Certified bond orders and spin correlations of an acyclic C₁₂H₁₄ non-Kekulé diradical in the extended Hubbard model

The molecule is C₁₂H₁₄, with the SMILES [CH2]C(=C)C([CH2])=CC=CC=CC=C. Its 12 carbons, numbered in that order, have one π orbital each, and the 11 bonds are 1–2–3, 4–5, 6–7–…–12, 2–4 and 4–6. The Hamiltonian is H = −t Σ hᵢⱼ + U Σ nᵢ↑nᵢ↓ + V Σ (nᵢ − 1)(nⱼ − 1), where hᵢⱼ = Σσ (c†ᵢσ cⱼσ + h.c.) hops along a bond. Here t = 1, U = 3 and V = 1 on the bonds, so energies are in units of t.

Consider the lowest state of this finite lattice model with 12 π electrons and total spin S = Sᶻ = 0, or the equal mixture if there are several. We bound its expectation values of 12 local operators X, such as h₁₁,₁₂, n₁↑n₁↓ and S₁₁·S₁₂. A bond's order is ⟨hᵢⱼ⟩/2.

Bounds are rounded outwards (lower ones down, upper ones up, after a tiny safety margin that can shift even round values). Ratios and percentages come from the printed numbers.

The Hückel levels are ±2.092, ±1.809, ±1.414, ±1, ±0.591 and 0 (twice), so 12 free electrons leave an open shell, with two in the two orbitals at 0. A Lanczos vector of spin 0 over 853,776 determinants shows that the lowest singlet has ⟨H⟩ ≤ −8.9382, against −8.1587 for the best determinant found, a correlation energy of 0.7795. So that singlet's ⟨X⟩ lies between the least and greatest values over all moments that obey its ceiling on ⟨H⟩, make ⟨A†B⟩ a positive semidefinite matrix, and have ⟨A†Z⟩ = 0 for Z = Σnᵢ − 12 and the total Sᶻ and S⁺. They are also invariant under spin rotations, particle–hole conjugation and the symmetry (1↔3). A and B run over 1, cᵢσ, nᵢ, nᵢ↑nᵢ↓, cᵢ↑cᵢ↓ and the spins Sᵢ and the families below, together with adjoints, spin-rotated images and i ↔ j.

level | added | moments | ⟨H⟩ ≥ | room under the ceiling | room/correlation energy | seconds for all X
1 | nᵢ↓cᵢ↑ on the 12 atoms | 346 | −11.4872 | 2.5490 | 327% | 4.0
2 | c†ᵢσ cⱼσ′ and cᵢσ cⱼσ′ on the 11 bonds | 680 | −9.5600 | 0.6218 | 80% | 15
3 | Sᶻᵢcⱼ↑ + S⁻ᵢcⱼ↓ on the 11 bonds; nᵢcⱼ↑ on the 11 bonds; c†ⱼ↓cᵢ↑cᵢ↓ on the 11 bonds | 1856 | −9.2233 | 0.2851 | 37% | 120
4 | stationarity conditions, ⟨[H, A†B]⟩ = 0, true of any eigenstate, for A and B of the form cᵢ↑ or nᵢ↓cᵢ↑ | 1921 | −9.2038 | 0.2656 | 34% | 150

Each end of each interval on ⟨X⟩ has its own verified certificate.

X | level 1 | level 2 | level 3 | level 4 | symmetry-averaged trial state
h₁₂ | [−0.24, 1.42] | [0.59, 1.41] | [0.812, 1.381] | [0.956, 1.297] | 1.199
h₂₄ | [−1.19, 1.97] | [−0.16, 1.59] | [0.103, 1.308] | [0.269, 1.052] | 0.657
h₄₅ | [−1.27, 2.01] | [0.17, 1.95] | [0.547, 1.849] | [0.716, 1.723] | 1.410
h₄₆ | [−1.26, 2.01] | [−0.02, 1.81] | [0.253, 1.588] | [0.384, 1.447] | 0.908
h₆₇ | [−1.28, 2.01] | [0.17, 1.94] | [0.496, 1.800] | [0.615, 1.689] | 1.264
h₁₁,₁₂ | [−1.26, 2.01] | [0.25, 2.00] | [0.642, 1.937] | [0.810, 1.759] | 1.541
h₁₁,₁₂ − h₂₄ | [−2.37, 3.00] | [−0.79, 1.86] | [−0.268, 1.578] | [0.065, 1.371] | 0.884
n₁↑n₁↓ | [−0.01, 0.48] | [0.01, 0.23] | [0.035, 0.175] | [0.070, 0.148] | 0.097
n₂↑n₂↓ | [0.00, 0.49] | [0.04, 0.37] | [0.086, 0.298] | [0.154, 0.237] | 0.183
S₁·S₃ | [−0.76, 0.76] | [−0.61, 0.64] | [−0.435, 0.527] | [−0.420, 0.470] | 0.160
S₂·S₄ | [−0.72, 0.72] | [−0.50, 0.26] | [−0.325, 0.101] | [−0.276, 0.088] | −0.080
S₁₁·S₁₂ | [−0.76, 0.76] | [−0.69, 0.13] | [−0.616, −0.067] | [−0.506, −0.112] | −0.415

Level 4 proves that bond 11–12 has a higher order than 2–4. No level proves that the spins on atoms 1 and 3 are ferromagnetically correlated, as in the trial state. Subtracting level 4's intervals of h₁₁,₁₂ and h₂₄ would give [−0.242, 1.490], 1.33 times as wide as bounding the difference itself. Stationarity narrows the intervals by 7% for S₁·S₃ up to 61% for n₂↑n₂↓.

A worse trial state raises the ceiling. At level 3 the interval for h₂₄ then grows like this:

ceiling raised by | room | interval | width/√room
0 | 0.2851 | [0.103, 1.308] | 2.3
0.3 | 0.5851 | [−0.183, 1.525] | 2.2
0.9 | 1.1851 | [−0.585, 1.775] | 2.2
4 | 4.2851 | [−1.683, 2.001] | 1.8

From the first row to the third, the width goes as the room to the power 0.47, near the ½ expected if the least energy at fixed ⟨X⟩ is quadratic in ⟨X⟩.